Lowest level of a polyomino of 18 squares with repulsive, free and hard walls

· · · A · · ·
· · B C · · ·
D E F G H I J
· K L M N O ·
· P Q R · · ·

In the union of these 18 unit squares, a particle has the energy ∫|∇ψ|² + ∮αψ², so that ∂ψ/∂n + αψ = 0 on the boundary. Here α = ∞ (hard, ψ = 0) along the left of KP; α = 0 (free, or Neumann) along the right of AC and the top of HIJ; and α = 2 on every other wall. Bound the lowest eigenvalue λ, in the continuum. Then bound the probabilities of some well-occupied squares.

Bounds, including those on probabilities, are rounded outwards (lower ones down, upper ones up). Gaps and the probabilities' ranges come from the printed bounds.

Along a straight run of squares, the energy per unit probability is at least the lowest level of an interval with the same length and end coefficients.

direction | runs | length | α at the ends | level ≥
along x | A | 1 | 0, 2 | 1.159
along x | BC | 2 | 0, 2 | 0.399
along x | DEFGHIJ | 7 | 2, 2 | 0.154
along x | KLMNO | 5 | 2, ∞ | 0.327
along x | PQR | 3 | 2, ∞ | 0.819
along y | ACGMR | 5 | 2, 2 | 0.276
along y | BFLQ | 4 | 2, 2 | 0.399
along y | D | 1 | 2, 2 | 2.960
along y | EKP | 3 | 2, 2 | 0.631
along y | HN, IO | 2 | 0, 2 | 0.399
along y | J | 1 | 0, 2 | 1.159

No square's two runs are cheaper than G's, so slicing gives λ ≥ 0.43.

From above, try a piecewise bilinear ψ with these corner values:

 ·  ·  ·  1  3  ·  ·  ·
 ·  ·  2  6 10  ·  ·  ·
 0  1  5 13 17 16 10  3
 0  0  8 14 16 13  6  1
 ·  0  6 10  7  5  2  ·
 ·  0  2  3  1  ·  ·  ·

Summed over A to R, ∫|∇ψ|² = (274 + 382 + 390 + 4 + 238 + 322 + 58 + 52 + 328 + 274 + 304 + 208 + 280 + 472 + 382 + 136 + 228 + 292)/6 = 2312/3 and ∫ψ² = (1036 + 1708 + 4956 + 4 + 556 + 3760 + 8128 + 8674 + 4720 + 1036 + 592 + 3352 + 5104 + 4018 + 1708 + 208 + 1104 + 1138)/36 = 25901/18. The integral of ψ² is 176 where α = 2. So λ ≤ 20208/25901 ≤ 0.7803.

Hersch's method gives each shared edge its own number p, and adds p∫ψ² over that edge to the energy on one side and −p∫ψ² on the other, which changes nothing in total. Each square then separates into intervals with these Robin coefficients at their ends (α at walls), and λ is at least the lowest square's level. The table gives each interval's two coefficients and its ground state, with rounded constants and coordinates measured within the square, and adds up the exact levels, each rounded down.

square | x ends: ground state | y ends: ground state | level ≥
A | (2, 0): cos(1.08(1−x)) | (−0.86, 2): sinh(0.651(1−y) + 0.34) | 1.159 − 0.424 = 0.735
B | (2, −0.55): sin(0.484x + 0.24) | (−0.42, 2): sin(0.692(1−y) + 0.33) | 0.234 + 0.479 = 0.713
C | (0.55, 0): cos(0.680(1−x)) | (−0.3, 0.86): sin(0.504(1−y) + 0.53) | 0.462 + 0.253 = 0.715
D | (2, −1.52): sinh(1.50x + 0.97) | (2, 2): cos(1.72y − 0.86) | −2.246 + 2.960 = 0.714
E | (1.52, −0.98): sinh(0.901x + 0.68) | (0.28, 2): sin(1.24(1−y) + 0.55) | −0.811 + 1.534 = 0.723
F | (0.98, −0.34): sin(0.502x + 0.47) | (0.09, 0.42): cos(0.683y − 0.13) | 0.252 + 0.466 = 0.718
G | (0.34, −0.1): cos(0.437x − 0.66) | (0.25, 0.3): cos(0.725y − 0.33) | 0.190 + 0.525 = 0.715
H | (0.1, 0.32): cos(0.629x − 0.16) | (0.36, 0): cos(0.566(1−y)) | 0.395 + 0.320 = 0.715
I | (−0.32, 0.86): sin(0.473(1−x) + 0.50) | (0.6, 0): cos(0.705(1−y)) | 0.223 + 0.497 = 0.720
J | (−0.86, 2): sinh(0.651(1−x) + 0.34) | (2, 0): cos(1.08(1−y)) | −0.424 + 1.159 = 0.735
K | (∞, −0.78): sin(0.795x) | (0.52, −0.28): sin(0.296y + 0.52) | 0.631 + 0.087 = 0.718
L | (0.78, −0.21): cos(0.583x − 0.93) | (0.58, −0.09): cos(0.612y − 0.76) | 0.340 + 0.374 = 0.714
M | (0.21, 0.16): cos(0.599x − 0.34) | (0.92, −0.25): sin(0.598y + 0.58) | 0.358 + 0.358 = 0.716
N | (−0.16, 0.36): cos(0.365x + 0.41) | (2, −0.36): sin(0.766y + 0.37) | 0.133 + 0.586 = 0.719
O | (−0.36, 2): sin(0.766(1−x) + 0.37) | (2, −0.6): sin(0.369y + 0.18) | 0.586 + 0.135 = 0.721
P | (∞, −0.85): sin(0.661x) | (2, −0.52): sin(0.541y + 0.26) | 0.436 + 0.292 = 0.728
Q | (0.85, −0.09): cos(0.736x − 0.86) | (2, −0.58): sin(0.419y + 0.21) | 0.541 + 0.175 = 0.716
R | (0.09, 2): sin(1.13(1−x) + 0.52) | (2, −0.92): sinh(0.751y + 0.39) | 1.286 − 0.565 = 0.721

Hence λ ≥ 0.713, set by B. Subdividing tightens this. Each row below uses the optimal p on its grid for the lower bound, and Rayleigh–Ritz with piecewise biquadratic functions for the upper one. Graded parts grow as 1:3:5:… from both ends.

parts per side | numbers p | functions | lower | upper | gap/upper | time
1 | 24 | 92 | 0.718 | 0.735 | 2.3% | 10 ms
2 equal | 120 | 328 | 0.7262 | 0.7332 | 0.95% | 20 ms
4 graded | 528 | 1232 | 0.7297 | 0.7323 | 0.36% | 60 ms
8 graded | 2208 | 4768 | 0.73118 | 0.73206 | 0.12% | 0.2 s
16 graded | 9024 | 18752 | 0.73167 | 0.73198 | 0.042% | 1.2 s

Add a potential ±v where the ground state has probability P. As a trial state it gives λ(±v) ≤ λ ± vP, so with λ ≤ 0.73198, Hersch's lower bounds on λ(+v) and λ(−v) confine P.

place | v | λ(+v) ≥ | λ(−v) ≥ | proved range of P | best trial state
H | 0.1 | 0.74825 | 0.71398 | 16.2% to 18.0% | 17.1%
G | 0.2 | 0.76143 | 0.69994 | 14.7% to 16.1% | 15.4%
M | 0.2 | 0.75013 | 0.71159 | 9.0% to 10.2% | 9.6%
I | 0.1 | 0.74058 | 0.72166 | 8.6% to 10.4% | 9.5%